Proving Temple's hypothesis for ¹Σ⁺, ³Σ⁺ and ³Π in BeHeH⁵⁺ (line with spacings R and 3R/2, R = 1 bohr)

Two electrons move in the continuum around fixed nuclei: Be, H and He lie on a line in that order, with spacings R and 3R/2, where R = 1. In atomic units Ĥ = h₁ + h₂ + 1/r₁₂, with h = −∇²/2 − 4/r_Be − 1/r_H − 2/r_He. Energies omit the nuclear repulsion, 4/1 + 2/1.5 + 8/2.5 ≈ 8.533. The point group is C∞v, of whose rotations about the z axis only multiples of 45° are used to sort the states. In each of the sectors ¹Σ⁺ (totally symmetric), ³Σ⁺ and ³Π (transforming like x), the levels are E₀ ≤ E₁ ≤ …, with each multiplet counted once. How much repulsion must a bound on E₁ keep for Temple's inequality to bound E₀?

Bounds are rounded outwards (lower ones and ρ down, upper ones up). Gaps and widths come from the printed numbers, and the gaps are rounded up.

For a normalized ψ of K symmetrized correlated Gaussians, λ = ⟨Ĥ⟩ is an upper bound and r = (Ĥ − λ)ψ is the residual. If λ < ρ ≤ E₁, then (Ĥ − E₀)(Ĥ − ρ) ≥ 0, which gives Temple's E₀ ≥ λ − ‖r‖²/(ρ − λ). Even with half its kinetic energy, h is certified to stay above −19.9. So with T the electrons' kinetic energy and any s > 0, Ĥ + c ≥ (T + s)/2 for c = 39.8 + s/2. Dividing the product by Ĥ + c discounts the residual's short wavelengths, and gives the weighted bound E₀ ≥ λ − μ(ρ + c)/(ρ − λ) for a certified μ ≥ 2⟨r|(T + s)⁻¹|r⟩. Both norms are rounded up far enough to cover the rounding of λ.

The states of h below −1.6 are counted by the eigenvalues above 1 of its Birman–Schwinger kernel. Expanding that in 1518 Sturmians, with a bound on the rest, shows that eigenvalue number 19 is at most 0.954, so there are only 18: 8×σ + 4×π + δ. Gaussian orbitals |i⟩ approximate those, and 5×σ + 2×π more, marked °, allow for correlation. Bounds on their residuals prove h ≥ Σ eᵢ|i⟩⟨i| − 1.6(1 − P), where P projects on all 27. These are the main ones used below, with their radius about the centre of charge, their mean inverse distance from each kind of centre (which shows where they sit) and their e:

orbital | √⟨r²⟩ | ⟨1/r_Be⟩ | ⟨1/r_H⟩ | ⟨1/r_He⟩ | e
1σ | 0.939 | 3.98 | 1.03 | 0.40 | −9.818
2σ | 1.16 | 0.87 | 1.46 | 1.04 | −4.766
3σ | 1.58 | 0.73 | 1.01 | 1.65 | −3.970
1π | 1.37 | 1.06 | 0.85 | 0.43 | −3.581
4σ | 1.9 | 1.07 | 0.60 | 0.34 | −3.196
2π | 1.9 | 0.58 | 0.65 | 0.64 | −2.474
6σ | 2.0 | 0.68 | 0.70 | 0.79 | −2.057
3π | 2.8 | 0.53 | 0.49 | 0.32 | −1.873
7σ | 3.0 | 0.38 | 0.46 | 0.60 | −1.800
4π | 2.6 | 0.47 | 0.47 | 0.53 | −1.672
5π° | 1.6 | 1.50 | 0.96 | 0.44 | −0.813
10σ° | 1.8 | 1.49 | 1.14 | 1.19 | −0.596
6π° | 1.9 | 1.31 | 0.93 | 0.40 | −0.572
13σ° | 1.5 | 1.77 | 0.88 | 1.79 | 0.543

Without repulsion a configuration has its bare energy, the sum of its e. A state with an electron outside P is only known to lie above −9.818 − 1.6 = −11.418, a ceiling on every bound from these orbitals. Bazley's projection restores part of the repulsion: by Cauchy–Schwarz, 1/r₁₂ is at least the operator that is (Q r₁₂ Q)⁻¹ on a set Q of configurations and 0 elsewhere, so that replacement lowers every level. A bound is set either by an eigenvalue of the matrix inside Q or by something left outside. Q starts from the lowest two configurations. Each later step adds the lowest one outside if that holds the bound down, and otherwise the one that gains most at that step. The first few give a certificate: with their bare energies D on a diagonal and a rounded matrix M ≥ Q r₁₂ Q, completing squares in D + M⁻¹ − x leaves as many negative ones as there are eigenvalues below x. That is done with the exact M⁻¹ and shown rounded, without terms under 0.0005, and rounding M and x can leave it a little below the table's row for the same configurations. The conclusions use each table's last row, and not these short certificates. Each table also shows how far below λ the two bounds on E₀ fall with that ρ, rounded up.

¹Σ⁺ has 13·14/2 (σ⊗σ) + 6·7/2 (π⊗π) + 1·2/2 (δ⊗δ) = 113 configurations. With K = 128 (9.7 s), λ = −17.3028261, ‖r‖² = 1.30, s = 10, c = 44.8 and μ = 3.63×10⁻⁶.

added to Q | its bare energy | ρ set by | ρ | ρ − λ | Temple gap | weighted gap
nothing |  | 1σ 2σ | −14.584 | 2.7188261 | 0.479 | 0.0000404
(1σ)² | −9.818 − 9.818 = −19.636 | 1σ 2σ | −14.584 | 2.7188261 | 0.479 | 0.0000404
1σ 2σ | −9.818 − 4.766 = −14.584 | Q's matrix | −13.941 | 3.3618261 | 0.387 | 0.0000334
1σ 3σ | −9.818 − 3.970 = −13.788 | Q's matrix | −13.923 | 3.3798261 | 0.385 | 0.0000332
1σ 10σ° | −9.818 − 0.596 = −10.414 | Q's matrix | −13.919 | 3.3838261 | 0.385 | 0.0000332
1σ 6σ | −9.818 − 2.057 = −11.875 | Q's matrix | −13.913 | 3.3898261 | 0.384 | 0.0000331
1σ 13σ° | −9.818 + 0.543 = −9.275 | Q's matrix | −13.908 | 3.3948261 | 0.383 | 0.0000331
all 113 |  | Q's matrix | −13.890 | 3.4128261 | 0.381 | 0.0000329

Dropping the repulsion already gives ρ > λ. For the first three, with x = −13.924:

rows of M | rows of M⁻¹, to four decimals | diagonal of D + M⁻¹ − x
0.551  −0.095  −0.061 | 1.8525  0.1522  0.1025 | −3.8595
−0.095  1.580  −0.630 | 0.1522  0.7344  0.2315 | 0.0744
−0.061  −0.630  2.039 | 0.1025  0.2315  0.5650 | 0.7010

The quadratic form is about −3.860(v₁ − 0.039v₂ − 0.027v₃)² + 0.704(v₃ + 0.335v₂)² + 0.0016v₂². Outside Q nothing is below 1σ 4σ at −13.014, so E₁ ≥ −13.924, against the table's −13.923.

³Σ⁺ has 13·12/2 (σ⊗σ) + 6·5/2 (π⊗π) = 93 configurations. With K = 256 (39 s), λ = −13.922479, ‖r‖² = 1.03, s = 10, c = 44.8 and μ = 8.61×10⁻⁶.

added to Q | its bare energy | ρ set by | ρ | ρ − λ | Temple gap | weighted gap
nothing |  | 1σ 3σ | −13.788 | 0.134479 | 7.66 | 0.001986
1σ 2σ | −9.818 − 4.766 = −14.584 | 1σ 3σ | −13.788 | 0.134479 | 7.66 | 0.001986
1σ 3σ | −9.818 − 3.970 = −13.788 | Q's matrix | −13.196 | 0.726479 | 1.42 | 0.000375
1σ 6σ | −9.818 − 2.057 = −11.875 | Q's matrix | −13.172 | 0.750479 | 1.38 | 0.000363
1σ 10σ° | −9.818 − 0.596 = −10.414 | Q's matrix | −13.159 | 0.763479 | 1.35 | 0.000357
1σ 7σ | −9.818 − 1.800 = −11.618 | Q's matrix | −13.152 | 0.770479 | 1.34 | 0.000354
1σ 13σ° | −9.818 + 0.543 = −9.275 | Q's matrix | −13.146 | 0.776479 | 1.33 | 0.000351
all 93 |  | Q's matrix | −13.117 | 0.805479 | 1.28 | 0.000339

Dropping the repulsion already gives ρ > λ. For the first three, with x = −13.173:

rows of M | rows of M⁻¹, to four decimals | diagonal of D + M⁻¹ − x
1.626  −0.590  −0.087 | 0.6948  0.2103  0.0646 | −0.7162
−0.590  2.074  −0.406 | 0.2103  0.5634  0.1095 | −0.0516
−0.087  −0.406  2.257 | 0.0646  0.1095  0.4652 | 1.7632

The quadratic form is about 1.763(v₃ + 0.037v₁ + 0.062v₂)² − 0.719(v₁ − 0.287v₂)² + 0.0008v₂². Outside Q nothing is below 1σ 4σ at −13.014, so E₁ ≥ −13.173, against the table's −13.172.

³Π has 13·6 (σ⊗π) + 6·1 (π⊗δ) = 84 configurations. With K = 256 (52 s), λ = −12.515890, ‖r‖² = 1.31, s = 10, c = 44.8 and μ = 1.80×10⁻⁵. This ψ also reaches ³Φ, which Bazley's bound puts above −11.418.

added to Q | its bare energy | ρ set by | ρ | ρ − λ | Temple gap | weighted gap
nothing |  | 1σ 2π | −12.292 | 0.223890 | 5.86 | 0.002614
1σ 1π | −9.818 − 3.581 = −13.399 | 1σ 2π | −12.292 | 0.223890 | 5.86 | 0.002614
1σ 2π | −9.818 − 2.474 = −12.292 | Q's matrix | −11.812 | 0.703890 | 1.87 | 0.000844
1σ 5π° | −9.818 − 0.813 = −10.631 | Q's matrix | −11.796 | 0.719890 | 1.82 | 0.000826
1σ 4π | −9.818 − 1.672 = −11.490 | Q's matrix | −11.782 | 0.733890 | 1.79 | 0.000810
1σ 6π° | −9.818 − 0.572 = −10.390 | Q's matrix | −11.779 | 0.736890 | 1.78 | 0.000807
4σ 2π | −3.196 − 2.474 = −5.670 | Q's matrix | −11.779 | 0.736890 | 1.78 | 0.000807
all 84 |  | Q's matrix | −11.770 | 0.745890 | 1.76 | 0.000798

Dropping the repulsion already gives ρ > λ. For the first three, with x = −11.796:

rows of M | rows of M⁻¹, to four decimals | diagonal of D + M⁻¹ − x
1.267  −0.270  −0.074 | 0.8178  0.1130  0.0771 | −0.7852
−0.270  2.195  −0.352 | 0.1130  0.4918  0.1395 | −0.0042
−0.074  −0.352  1.301 | 0.0771  0.1395  0.8108 | 1.9758

The quadratic form is about 1.976(v₃ + 0.039v₁ + 0.071v₂)² − 0.788(v₁ − 0.136v₂)² + 0.0007v₂². Outside Q nothing is below 1σ 3π at −11.691, so E₁ ≥ −11.796.

Below, E₀ is enclosed by λ and the smallest gap. Separate Ritz calculations bound E₁ from above. The width of E₀'s enclosure is given relative to the ionization energy (the ion's ground energy, from a separate trial function, less this level's upper bound: −9.817 + 17.302 = 7.485 for ¹Σ⁺, −9.817 + 13.922 = 4.105 for ³Σ⁺, −9.817 + 12.515 = 2.698 for ³Π).

sector | leading configurations of E₀ → E₁ (uncertified) | E₀ | width | E₁ | E₁ − E₀
¹Σ⁺ | (1σ)² (98%) → 1σ 2σ (83%) | [−17.3028590, −17.3028261] | 0.00044% | [−13.89, −13.873] | [3.412, 3.430]
³Σ⁺ | 1σ 2σ (90%) → 1σ 3σ (88%) | [−13.922818, −13.922479] | 0.0083% | [−13.117, −13.101] | [0.805, 0.822]
³Π | 1σ 1π (95%) → 1σ 2π (93%) | [−12.516688, −12.515890] | 0.030% | [−11.77, −11.743] | [0.745, 0.774]

The second Ritz value of ψ's Gaussians, −13.778 in ¹Σ⁺, is above E₁ and would be a false ρ. The lowest triplet is ³Σ⁺, as the same methods give ³Π ≥ −12.516688 and at least −11.418 in every other sector.